Two unequal rooms joined by two doors

The hard box 0 < x < 18, 0 < y < 12 has a thin hard wall at x = 11, open for 0 < y < 2 and 9 < y < 11. Bound the lowest levels of the continuum −∇².

Bounds, including those on the lowest level's shift, are rounded outwards (lower ones down, upper ones up). Gaps, percentages and the shift come from the printed numbers.

Without the wall, the first levels are 13π²/1296 = 0.09900 and 25π²/1296 = 0.1904. With the doors shut, the first is 265π²/17424 = 0.150105898. At energy E, the mode sin qy with q = mπ/12 has κ = √(q² − E), and with unit value at the wall and zero at both ends, its slope drops there by D = κ(coth 11κ + coth 7κ).

Weinstein's method lowers the levels by relaxing ψ = 0 on the wall to the single condition ∫gψ dy = 0. Take g = 4 on (2, 2.25), 5 on (2.25, 8.75), 12 on (8.75, 9), 6 on (11, 11.25) and 1 on (11.25, 12), so that G = ∫g sin qy dy = [4 cos(2q) + cos(9q/4) + 7 cos(35q/4) − 12 cos(9q) + 6 cos(11q) − 5 cos(45q/4) − cos(12q)]/q. At E = 0.149:

m | κ | D | G | G²/D ≤
1 | 0.28365662i | −13.397 | 31.6036 | −74.55
2 | 0.3538 | 0.7129 | 1.997 | 5.60
3 | 0.6840 | 1.368 | −2.477 | 4.49
4 | 0.9735 | 1.947 | 0.951 | 0.47
5 | 1.251 | 2.502 | −5.813 | 13.51
6 | 1.5226 | 3.045 | −3.284 | 3.55
7 | 1.7915 | 3.583 | 0.745 | 0.16
8 | 2.0585 | 4.117 | −5.700 | 7.90
9 | 2.3244 | 4.649 | 5.069 | 5.53
10 | 2.5894 | 5.179 | −2.1468 | 0.89

The later terms add at most 10.52, for a total of at most −21.93. A negative total means that the constraint removes the one level below E, so λ₁ ≥ 0.149. From above, let ψ solve −∇²ψ = Eψ in each room. Across the doors it is piecewise linear, with 0 at the ends and 3 at 1, 3 at 1.5, 6 at 9.5, 6 at 10 and 5 at 10.5. Its transform is F = [3 sin(q) + 6 sin(3q/2) − 6 sin(2q) − 12 sin(9q) + 12 sin(19q/2) + 2 sin(10q) + 8 sin(21q/2) − 10 sin(11q)]/q². At E = 0.15:

m | κ | D | F | F²D ≤
1 | 0.28541388i | −140.0 | 5.336 | −3986
2 | 0.35236 | 0.7101 | −5.229 | 20
3 | 0.6833 | 1.367 | 10.677 | 156
4 | 0.9729 | 1.946 | −3.347 | 22
5 | 1.2504 | 2.501 | 6.473 | 105
6 | 1.5223 | 3.045 | 3.271 | 33
7 | 1.791 | 3.582 | −0.838 | 3
8 | 2.0583 | 4.117 | 6.515 | 175
9 | 2.324 | 4.648 | −3.492 | 57
10 | 2.589 | 5.178 | 3.463 | 63

The later terms add at most 123, for a total of at most −3229. This has the sign of ∫|∇ψ|² − Eψ², so λ₁ ≤ 0.15. With several functions of each kind the sums become matrices, whose negative eigenvalues count the levels. The first row below starts afresh, with a constant g on each piece of wall and a single hat function in each door, and later rows subdivide these, most finely near the wall's tips.

functions g, ψ | λ₁ | λ₂ | λ₃ | λ₄ | λ₁'s gap/shift | time
2, 2 | 0.14907 to 0.14966 | 0.2641 to 0.2682 | 0.311 to 0.355 | 0.3877 to 0.3929 | 90% | 0.1 s
9, 8 | 0.14939 to 0.14950 | 0.2670 to 0.2675 | 0.3528 to 0.3537 | 0.3916 to 0.3922 | 17% | 0.2 s
18, 15 | 0.149440 to 0.149464 | 0.2672 to 0.2674 | 0.3533 to 0.3536 | 0.3918 to 0.3920 | 3.7% | 0.3 s
37, 32 | 0.1494511 to 0.1494536 | 0.2672 to 0.2673 | 0.3534 to 0.3535 | 0.3919 to 0.3920 | 0.38% | 0.5 s

The shift of λ₁ from the shut room is 0.0006522 to 0.0006548, and the table divides by the first. That is 1.3% of what removing the wall would give, with 33% of it open.